From D towards DQG, one inequality at a time: the maleimide radical anion (C₄H₃NO₂⁻), (7e, 6o)

The model geometry is planar C2v, with these bond lengths in Å: C1–O1, C4–O2 1.25; C1–C2, C3–C4 1.42; C1–N, C4–N 1.39; C2–C3 1.38; C2–H1, C3–H2 1.08; N–H3 1.01. Angles: C4–N–C1 112°, O1–C1–N 123°, H1–C2–C1 124°. H is the Coulomb Hamiltonian of 7 electrons in the 6 natural orbitals of a ²A₂ CASSCF/6-31G solution, with 22 inner orbitals (12 a₁, 1 b₁, 9 b₂) kept full. This finite model is defined by its integrals in double precision, and its lower bounds say nothing about the continuum.

Orbitals (C2v labels; main atomic weights):
1 (b₁): π(C2–C3); C2/C3 2p 85%, N 2p 9%
2 (a₂): π(C–O); O 2p 57%, C1/C4 2p 40%
3 (b₁): mixed π; O 2p 79%, C1/C4 2p 11%
4 (a₂): mixed π; C2/C3 2p 48%, O 2p 30%
5 (b₁): π*(C–O, C–C, C–N); C1/C4 2p 52%, O 2p 18%, non-valence 13%
6 (a₂): π*(C–O, C–C); C2/C3 2p 40%, C1/C4 2p 36%, non-valence 11%

The determinant Φ with occupations |222100⟩ and unpaired spins up lies at −357.2400 hartree. E is H's lowest doublet eigenvalue, in millihartree (mEh) from there, and −E will be called the correlation energy. Starting from the D lower bound, how much does each short violated inequality of type Q or G buy?

Energy bounds are rounded outwards (lower ones down, upper ones up). The gaps and percentages that follow come from the printed numbers.

⟨H⟩ is linear in the one- and two-electron density matrices (the moments), so its minimum under conditions that every state obeys is a lower bound, here certified in interval arithmetic. The minimizing moments are called the optimum. With annihilators a, occupations n = a†a and their total N, ⟨B†B⟩ ≥ 0 for any linear combination B of monomials aa (D), a†a† (Q) or a†a (G). With S_z = S = 1/2, the sum rules are ⟨X(N↑ − 4)⟩ = ⟨X(N↓ − 3)⟩ = ⟨XS₊⟩ = 0 for X = 1 or a†a.

Full CI (105 ²A₂ functions) gives a state Ψ with the leading weights |222100⟩ 0.945, |211111⟩ 0.0087, |221110⟩ 0.0075, |211210⟩ 0.0058, |220120⟩ 0.0047, |212101⟩ 0.0045 and occupations 1.985, 1.968, 1.953, 1.011, 0.044, 0.039. Ψ proves E ≤ −55.73 and is numerically exact, so a lower bound's gap to that is its own slack. D gives E ≥ −2942.0, a gap of 5179% of the correlation energy, and DQG gives E ≥ −59.20 (6.2%, in 0.3 s). Each step below finds a few monomials that expose a violation in the last optimum, imposes the condition on all their combinations (a small block of its matrix), and minimizes again. Progress is given as a share of the way from D to DQG. Moments are uncertified, and those of the D optimum include the occupations 0.068, 2.912, 3.280, 0.435, 0.152, 0.153.

Step 1. The optimum violates G on orbitals 2 [π(C–O)] and 3 [mixed π]. For B = a†₃↑a₂↑, B†B = n₂↑(1−n₃↑) = n₂↑ − n₂↑n₃↑ has the mean 0.020 in Ψ, but −3.010 in that optimum. Then E ≥ −2531.5, up by 410.5, and 14% of the way.

Step 2. The optimum violates G on orbitals 2 [π(C–O)] and 3 [mixed π]. Take B₁ = a†₂↓a₃↑ and B₂ = a†₃↓a₂↑.
rounded mean of | Ψ | after step 1
B₁†B₁ = (1−n₂↓)n₃↑ = n₃↑ − n₂↓n₃↑ | 0.011 | 0.298
B₂†B₂ = n₂↑(1−n₃↓) = n₂↑ − n₂↑n₃↓ | 0.020 | 0.052
B₁†B₂ = a†₃↑a₂↓a†₃↓a₂↑ = −a†₃↑a†₃↓a₂↓a₂↑ | −0.008 | 2.012
In the last column the cross term's size exceeds the Cauchy–Schwarz limit √(0.298×0.052) = 0.124. For B = B₁ − B₂, ⟨B†B⟩ = 0.298 + 0.052 − 2×2.012 = −3.674, against 0.047 in Ψ. Then E ≥ −2272.1, up by 259.4, and 23% of the way.

Step 3. The optimum violates G on orbitals 3, 4 [mixed π]. For B = a†₃↑a₄↑, B†B = (1−n₃↑)n₄↑ = n₄↑ − n₃↑n₄↑ has the mean 0.020 in Ψ, but −1.710 in that optimum. Then E ≥ −2260.4, up by 11.7, and 24% of the way.

Step 4. The optimum violates G on orbitals 2 [π(C–O)] and 3, 4 [mixed π]. Take B₁ = a†₂↑a₃↑ and B₂ = a†₃↓a₄↓.
rounded mean of | Ψ | after step 3
B₁†B₁ = (1−n₂↑)n₃↑ = n₃↑ − n₂↑n₃↑ | 0.013 | 0.025
B₂†B₂ = (1−n₃↓)n₄↓ = n₄↓ − n₃↓n₄↓ | 0.011 | −0.305
B₁†B₂ = a†₃↑a₂↑a†₃↓a₄↓ = a†₃↑a†₃↓a₄↓a₂↑ | −0.002 | 1.412
The last column's −0.305 for B₂ is already impossible, and the cross term makes it worse. For B = B₁ − B₂, ⟨B†B⟩ = 0.025 − 0.305 − 2×1.412 = −3.104, against 0.028 in Ψ. Then E ≥ −2205.9, up by 54.5, and 26% of the way.

Step 5. The optimum violates G on orbitals 1 [π(C2–C3)] and 3 [mixed π]. For B = a†₃↓a₁↑, B†B = n₁↑(1−n₃↓) = n₁↑ − n₁↑n₃↓ has the mean 0.026 in Ψ, but −1.049 in that optimum. Then E ≥ −2194.7, up by 11.2, and 26% of the way.

Step 6. The optimum violates G on orbitals 1 [π(C2–C3)], 2 [π(C–O)] and 3, 4 [mixed π]. Take B₁ = a†₂↑a₁↑ and B₂ = a†₃↑a₄↑.
rounded mean of | Ψ | after step 5
B₁†B₁ = n₁↑(1−n₂↑) = n₁↑ − n₁↑n₂↑ | 0.014 | 0.416
B₂†B₂ = (1−n₃↑)n₄↑ = n₄↑ − n₃↑n₄↑ | 0.020 | 0.000
B₁†B₂ = a†₁↑a₂↑a†₃↑a₄↑ = a†₁↑a†₃↑a₄↑a₂↑ | 0.000 | −1.467
In the last column B₂ has a mean square of about zero, which by Cauchy–Schwarz leaves no room for such a cross term. For B = B₁ + B₂, ⟨B†B⟩ = 0.416 + 0.000 − 2×1.467 = −2.518, against 0.034 in Ψ. Then E ≥ −2123.5, up by 71.2, and 28% of the way.

Step 7. The optimum violates G on orbitals 1 [π(C2–C3)] and 3 [mixed π]. For B = a†₃↑a₁↓, B†B = n₁↓(1−n₃↑) = n₁↓ − n₁↓n₃↑ has the mean 0.020 in Ψ, but −0.940 in that optimum. Then E ≥ −2108.7, up by 14.8, and 29% of the way.

Step 8. The optimum violates G on orbitals 1 [π(C2–C3)] and 2 [π(C–O)]. For B = a†₂↑a₁↓, B†B = n₁↓(1−n₂↑) = n₁↓ − n₁↓n₂↑ has the mean 0.013 in Ψ, but −0.951 in that optimum. Then E ≥ −2035.2, up by 73.5, and 31% of the way.

Step 9. The optimum violates G on orbitals 2 [π(C–O)] and 3, 4 [mixed π]. Take B₁ = a†₃↑a₄↑ and B₂ = a†₂↓a₃↓.
rounded mean of | Ψ | after step 8
B₁†B₁ = (1−n₃↑)n₄↑ = n₄↑ − n₃↑n₄↑ | 0.020 | 0.021
B₂†B₂ = (1−n₂↓)n₃↓ = n₃↓ − n₂↓n₃↓ | 0.018 | −0.122
B₁†B₂ = a†₄↑a₃↑a†₂↓a₃↓ = −a†₂↓a†₄↑a₃↓a₃↑ | −0.005 | 0.766
The last column's −0.122 for B₂ is already impossible, and the cross term makes it worse. For B = B₁ − B₂, ⟨B†B⟩ = 0.021 − 0.122 − 2×0.766 = −1.633, against 0.048 in Ψ. Then E ≥ −2007.6, up by 27.6, and 32% of the way.

Step 10. The optimum violates G on orbitals 1 [π(C2–C3)], 2 [π(C–O)] and 4 [mixed π]. Take B₁ = a†₂↑a₁↓ and B₂ = a†₄↑a₁↓.
rounded mean of | Ψ | after step 9
B₁†B₁ = n₁↓(1−n₂↑) = n₁↓ − n₁↓n₂↑ | 0.013 | 0.000
B₂†B₂ = n₁↓(1−n₄↑) = n₁↓ − n₁↓n₄↑ | 0.012 | −0.102
B₁†B₂ = −n₁↓a†₄↑a₂↑ | −0.010 | 0.611
The last column's −0.102 for B₂ is already impossible, and the cross term makes it worse. For B = B₁ − B₂, ⟨B†B⟩ = 0.000 − 0.102 − 2×0.611 = −1.324, against 0.045 in Ψ. Then E ≥ −1969.0, up by 38.6, and 34% of the way.

Some later steps, taken in the same way:
step | type | the block's lowest eigenvalue | E ≥ | of the way | gap over −E
15 | G | −0.64 | −1850.6 | 38% | 3221%
20 | G | −0.59 | −1748.8 | 41% | 3038%
30 | G | −0.42 | −1592.5 | 47% | 2758%
40 | Q | −0.44 | −1430.4 | 52% | 2467%

At step 10, withdrawing the block of step 1, 2, 3, 4, 5, 6, 7, 8, 9 or 10 would cost under 0.1, 157.7, under 0.1, 145.4, 8.4, 67.3, 128.3, under 0.1, 41.7 or 38.6 mEh. After step 40, the whole matrices still have an eigenvalue of −1.1 in Q and −3.5 in G.